The vertical singlet–triplet gap of imidazo[1,2-a]pyridine, by partitioning

Imidazo[1,2-a]pyridine, C₇H₆N₂, has the SMILES c1ccn2ccnc2c1, whose order numbers its heavy atoms. It is held planar, with these (y, z) in Å: C1 (−0.91, −1.91), C2 (0.52, −1.95), C3 (1.24, −0.79), N4 (0.58, 0.42), C5 (1.05, 1.72), C6 (−0.08, 2.51), N7 (−1.23, 1.77), C8 (−0.83, 0.50), C9 (−1.57, −0.70). Hydrogens lie on the outer bisectors, with C–H = 1.09 Å. Ĥ is the Coulomb Hamiltonian of 8 of its 10 valence π electrons (54 electrons in all are frozen) in 8 orbitals: π₂² π₃² π₄² π₅² of Hartree–Fock (RHF) in 6-31G, and the 4 virtual π combinations closest to the STO-3G space. Its rounded integrals define a finite-basis problem, not the continuum one. Energies are in mEh, with totals counted from E(RHF) = −377.285 Eh. The Fock levels are π₂ −471, π₃ −442 (26% on C9), π₄ −333 (26% on C6), π₅ −287 (27% on C5), π₆ 175 (25% each on C3 and C9), π₇ 220 (25% each on C2 and C8), π₈ 332 (38% on C6) and π₉ 418 (22% on C9). Percentages are uncertified weights of orbitals on atoms and, below, of vectors in excitations i → a of the RHF determinant (only the largest are listed). The active orbitals are then relaxed to minimize the mean energy of the two states below (CASSCF), and keep their names.

Bound G = E(triplet) − E(singlet) between the lowest states of each spin in these orbitals (labels in Cs), from growing sets of perturbatively selected configurations. Bounds are rounded outwards. Widths are taken from the printed bounds; other table entries, intermediate steps and diagnostics use unrounded values.

As an exception, the bounds on G come from the printed bounds on the two energies. The Ritz bound U is rounded up.

Each set starts from the heaviest configuration in its spin's lowest state, as found by an untimed diagonalization. The kept configurations give a Ritz bound U, with residual r. Replacing Ĥ's block among the others by anything smaller gives a lower bound, as a small Schur complement. Two choices are a flat floor q, and a scaled diagonal U + κ(D − U), with D each configuration's mean energy. The best q and κ are found from that whole block, and proved by Cholesky factorizations. For small r, the scaled bound is usually about U − e₂/κ, where e₂ = Σr²/(D − U) is the second-order correction.

The singlet (1764 ¹A′ states) starts from RHF's occupations. Its largest second-order terms are 9.21 (π₄ π₅ → π₆ π₇), 4.75 (π₅² → π₆²) and 4.39 (π₄² → π₇²). With a residual norm of 257.75 and q = 94, the flat bound is 48.06 − √(45.94² + 257.75²) ≈ −213.8.
kept | ms | U | ‖r‖ | q | flat bound | e₂ | κ | scaled bound | state that limits κ
1 | 1700 | 2.2 | 258 | 94 | −213.8 | 86.0 | 0.19 | −190.6 | 19% π₅ → π₇
6 | 1800 | −17.0 | 238 | 112 | −202.2 | 64.7 | 0.26 | −168.0 | 26% π₄ → π₆
29 | 1800 | −50.1 | 192 | 128 | −181.8 | 36.2 | 0.32 | −142.6 | 14% π₅² → π₆ π₇
107 | 1400 | −81.2 | 110 | 180 | −139.0 | 8.99 | 0.44 | −105.3 | 21% π₄ → π₆
312 | 1600 | −88.2 | 76.5 | 328 | −106.9 | 3.67 | 0.53 | −96.3 | 2.1% π₂ π₄ π₅ → π₆ π₈ π₉
794 | 2700 | −91.9 | 35.2 | 414 | −95.0 | 0.685 | 0.65 | −93.1 | 2.9% π₄² π₅² → π₆² π₇ π₉
With 312 kept, the scaled bound is 3.6 under the uncertified −92.720, and the flat one 14. Plain U − e₂ is no bound: with 1 kept it gives −83.8, above that −92.720.

The triplet (2352 ³A′ states) starts from π₅ → π₆. Left outside is a state that is 45% π₅ → π₇, too low for a useful κ. With a residual norm of 253.14 and q = 74, the flat bound is 112.38 − √(38.38² + 253.14²) ≈ −143.7.
kept | ms | U | ‖r‖ | q | flat bound | e₂ | κ | scaled bound | state that limits κ
1 | 1900 | 150.8 | 253 | 74 | −143.7 | – | – | – | 45% π₅ → π₇
9 | 2400 | 120.1 | 244 | 94 | −142.7 | – | – | – | 67% π₅ → π₇
35 | 5100 | 89.8 | 217 | 106 | −128.3 | 54.5 | 0.07 | −105.4 | 70% π₅ → π₇
131 | 3400 | 56.6 | 163 | 225 | −62.3 | 26.4 | 0.38 | −10.2 | 31% π₂ → π₆
399 | 3400 | 34.4 | 104 | 411 | −0.5 | 8.17 | 0.50 | 15.6 | 2.5% π₃ π₄² π₅ → π₆ π₇² π₈
1058 | 6100 | 26.6 | 56.9 | 438 | 16.8 | 2.04 | 0.63 | 22.9 | 4.2% π₃² π₄² → π₆² π₇ π₈
With 399 kept, the scaled bound is 8.6 under the uncertified 24.160, and the flat one 25. Plain U − e₂ is no bound: with 35 kept it gives 35.3, above that 24.160. Ignoring the signs outside the kept 399, as Gershgorin's discs do, would cut κ from 0.50 to −1.66.

Row by row, with the better lower bound, G lies in [−145.9, 341.4], [−125.7, 288.1], [−55.3, 232.4], [71.0, 161.9], [103.8, 130.7] and [114.8, 119.7]. The last is [3.12, 3.26] eV, with a width of 4.2% of the uncertified |G| = 116.9 mEh. In this space the singlet is lower, as row 4 is the first to show.